Order of two Bloch levels at Γ in a simple cubic lattice with space group P4₃32

A particle in the infinite continuum has H = −∇² + V, with

V = −2.5 C₁ + 0.8 C₂
C₁ = cos x cos y cos z + sin x sin y sin z
C₂ = cos 2x sin 2y sin z − sin 2x cos 2y cos z + cyclic

Lengths are in units of a/2π and energies of (2πħ/a)²/2m, for a cube of side a. Reciprocal vectors G = (h, j, l) have integer entries, and |G|² = h² + j² + l².

At Bloch vector k = (0, 0, 0), sector A is even under (x, y, z) → (x + 3π/2, −z + 3π/2, y + π/2), and odd under (−x + π, −y, z + π). Sector B is even under (−y + π/2, −x + π/2, −z + π/2), and odd under (−x, y + π, −z + π). Bound their lowest levels, E_A and E_B, and Δ = E_B − E_A. “+ cyclic” adds the two images, under x → y → z → x, of all the terms before it in its sum.

Bounds are rounded outwards (lower ones down, upper ones up), and each term in a sum's upper bound is rounded up. Percentages, and bounds on Δ for this V, come from the printed numbers.

Term by term V ≥ −(2.5×2 + 0.8×6) = −9.8, and subdividing the cell proves V ≥ v = −3.06.

Sector A has symmetrized waves of kinetic energy 1, 2, 3, …, of which eleven are needed.

function | kinetic energy t | mean square
f₁ = sin y − cos z | 1 | 1
f₂ = cos x cos y − sin x sin z | 2 | 1/2
f₃ = cos 2x cos y sin z | 6 | 1/8
f₄ = sin x cos 2y sin z + cos x cos y cos 2z | 6 | 1/4
f₅ = cos x sin 2y cos z − sin x sin y sin 2z | 6 | 1/4
f₆ = sin 2x cos 2y + sin 2x cos 2z | 8 | 1/2
f₇ = cos 2x sin 2y sin 2z | 12 | 1/8
f₈ = sin 2x sin 3y cos z + sin 2x sin y cos 3z | 14 | 1/4
f₉ = cos 2x cos 3y sin z − cos 2x cos y sin 3z | 14 | 1/4
f₁₀ = cos x cos 3y cos 2z − sin x cos 2y sin 3z | 14 | 1/4
f₁₁ = sin x sin 3y sin 2z + cos x sin 2y cos 3z | 14 | 1/4

C₁f₁ = −(1/2) f₂ − (1/2) f₄ + (1/2) f₅
C₂f₁ = f₃ − (1/2) f₄ + (1/2) f₅ + (1/2) f₆ − f₇ − (1/2) f₈ − (1/2) f₉ + (1/2) f₁₀ + (1/2) f₁₁
Vf₁ = 1.25 f₂ + 0.8 f₃ + 0.85 f₄ − 0.85 f₅ + 0.4 f₆ − 0.8 f₇ − 0.4 f₈ − 0.4 f₉ + 0.4 f₁₀ + 0.4 f₁₁

So f₁ has energy θ = 1, and squared couplings (after normalization) w₂ = 1.25²/2 = 0.78125, w₃ = 0.8²/8 = 0.08, w₄ = 0.85²/4 = 0.180625, w₅ = 0.85²/4 = 0.180625, w₆ = 0.4²/2 = 0.08, w₇ = 0.8²/8 = 0.08, w₈ = 0.4²/4 = 0.04, w₉ = 0.4²/4 = 0.04, w₁₀ = 0.4²/4 = 0.04 and w₁₁ = 0.4²/4 = 0.04. Orthogonal to f₁, H ≥ t + v ≥ 2 − 3.06 = −1.06. By the Schur complement, any E below −1.06 with Σ w/(t + v − E) ≤ θ − E is a lower bound. At E = −1.41 the sum is 0.78125/0.35 + 0.44125/4.35 + 0.08/6.35 + 0.08/10.35 + 0.16/12.35 ≤ 2.233 + 0.102 + 0.013 + 0.008 + 0.013 = 2.369, and θ − E = 2.41, so E_A ≥ −1.41. Temple's inequality gives nothing from f₁, since −1.06, the bound on the sector's second level, doesn't exceed θ. V averages 0 in f₂, so f₁ + u f₂ has energy (1 + 1.25 u + u²)/(1 + 0.5 u²), and u = −0.82 gives E_A ≤ 0.49.

Sector B starts at t = 1, 2, 2, …, of which eleven are needed.

function | t | mean square
g₁ = sin x + cos y | 1 | 1
g₂ = cos x cos z + sin y sin z | 2 | 1/2
g₃ = cos 2x sin y sin z − cos x cos 2y cos z | 6 | 1/4
g₄ = sin 2x cos y cos z + sin x sin 2y sin z | 6 | 1/4
g₅ = sin x cos y sin 2z | 6 | 1/8
g₆ = cos 2x sin 2z − cos 2y sin 2z | 8 | 1/2
g₇ = cos 2x cos 2y sin 2z | 12 | 1/8
g₈ = cos 3x cos 2y cos z + cos 2x sin 3y sin z | 14 | 1/4
g₉ = sin 3x sin 2y sin z − sin 2x cos 3y cos z | 14 | 1/4
g₁₀ = sin 3x cos y sin 2z − sin x cos 3y sin 2z | 14 | 1/4
g₁₁ = cos 3x sin y cos 2z + cos x sin 3y cos 2z | 14 | 1/4

C₁g₁ = (1/2) g₂ − (1/2) g₃ + (1/2) g₄
C₂g₁ = (1/2) g₃ − (1/2) g₄ + g₅ − (1/2) g₆ − g₇ + (1/2) g₈ + (1/2) g₉ − (1/2) g₁₀ − (1/2) g₁₁
Vg₁ = −1.25 g₂ + 1.65 g₃ − 1.65 g₄ + 0.8 g₅ − 0.4 g₆ − 0.8 g₇ + 0.4 g₈ + 0.4 g₉ − 0.4 g₁₀ − 0.4 g₁₁

Here θ = 1, and w₂ = 1.25²/2 = 0.78125, w₃ = 1.65²/4 = 0.680625, w₄ = 1.65²/4 = 0.680625, w₅ = 0.8²/8 = 0.08, w₆ = 0.4²/2 = 0.08, w₇ = 0.8²/8 = 0.08, w₈ = 0.4²/4 = 0.04, w₉ = 0.4²/4 = 0.04, w₁₀ = 0.4²/4 = 0.04 and w₁₁ = 0.4²/4 = 0.04. E must stay below 2 − 3.06 = −1.06. At E = −1.44 the sum is 0.78125/0.38 + 1.44125/4.38 + 0.08/6.38 + 0.08/10.38 + 0.16/12.38 ≤ 2.056 + 0.330 + 0.013 + 0.008 + 0.013 = 2.420, and θ − E = 2.44, so E_B ≥ −1.44. Temple fails, as −1.06 ≤ θ. V averages 0 in g₂, so g₁ + u g₂ has energy (1 − 1.25 u + u²)/(1 + 0.5 u²), and u = 0.82 gives E_B ≤ 0.49.

So far −1.93 ≤ Δ ≤ 1.9, which leaves the order open. Now let P project on a sector's n functions of least kinetic energy, listed above or not. Ritz's upper bound ignores the rest. Schur's lower bound keeps the couplings to them, but lowers V to −3.06 among them. Aronszajn's lowers W = V + 3.06 ≥ 0 to WP(PWP)⁻¹PW, and also bounds the second level, which Temple's inequality needs.

sector | n | Ritz (upper) | Schur | Aronszajn | Temple | (upper − best lower)/splitting | time
A | 1 | 1.00 | −1.41 | −1.17 | no bound | 2719% | 3 ms
A | 3 | 0.48 | 0.10 | 0.17 | −0.59 | 388% | 2 ms
A | 9 | 0.346 | 0.268 | 0.274 | 0.025 | 90% | 3 ms
A | 20 | 0.316 | 0.284 | 0.286 | 0.129 | 38% | 5 ms
A | 44 | 0.29148 | 0.29085 | 0.29087 | 0.28413 | 0.76% | 9 ms
A | 98 | 0.290946 | 0.290922 | 0.290922 | 0.290507 | 0.030% | 24 ms
A | 221 | 0.29092396 | 0.29092391 | 0.29092390 | 0.29092236 | 6.3×10⁻⁵% | 0.1 s
B | 1 | 1.00 | −1.44 | −1.18 | no bound | 2732% | 5 ms
B | 3 | 0.49 | −0.09 | −0.07 | no bound | 702% | 5 ms
B | 8 | 0.45 | 0.01 | 0.08 | −0.96 | 464% | 6 ms
B | 20 | 0.237 | 0.204 | 0.206 | −0.008 | 39% | 8 ms
B | 44 | 0.2129 | 0.2108 | 0.2108 | 0.1864 | 2.6% | 15 ms
B | 102 | 0.211140 | 0.211115 | 0.211115 | 0.210547 | 0.031% | 40 ms
B | 227 | 0.21111742 | 0.21111737 | 0.21111736 | 0.21111544 | 6.3×10⁻⁵% | 0.2 s

Hence −0.07980659 ≤ Δ ≤ −0.07980649, and B is lower. Among all the levels at this k (uncertified), E_A is shared by bands 5 to 7 and E_B is shared by bands 2 to 4.

First-order perturbation theory gives Δ = 0, missing the splitting. Second order gives 1 − 0.78125/1 − 0.44125/5 − 0.08/7 − 0.08/11 − 0.16/13 ≈ 0.0995 for A, which is provably too low, by about 240% of |Δ|. For B it gives 1 − 0.78125/1 − 1.44125/5 − 0.08/7 − 0.08/11 − 0.16/13 ≈ −0.1005, which is provably too low, by about 390% of |Δ|.

With λV in place of V, the two unrounded second-order sums predict Δ ≈ −0.2 λ².

λ | predicted | certified Δ
−1 | −0.200 | [−0.0799, −0.0798]
0.25 | −0.0125 | [−0.0113, −0.0112]
0.5 | −0.0500 | [−0.0355, −0.0354]
1 | −0.200 | [−0.0799, −0.0798]
2 | −0.800 | [−0.115, −0.114]
4 | −3.20 | [−0.0948, −0.0946]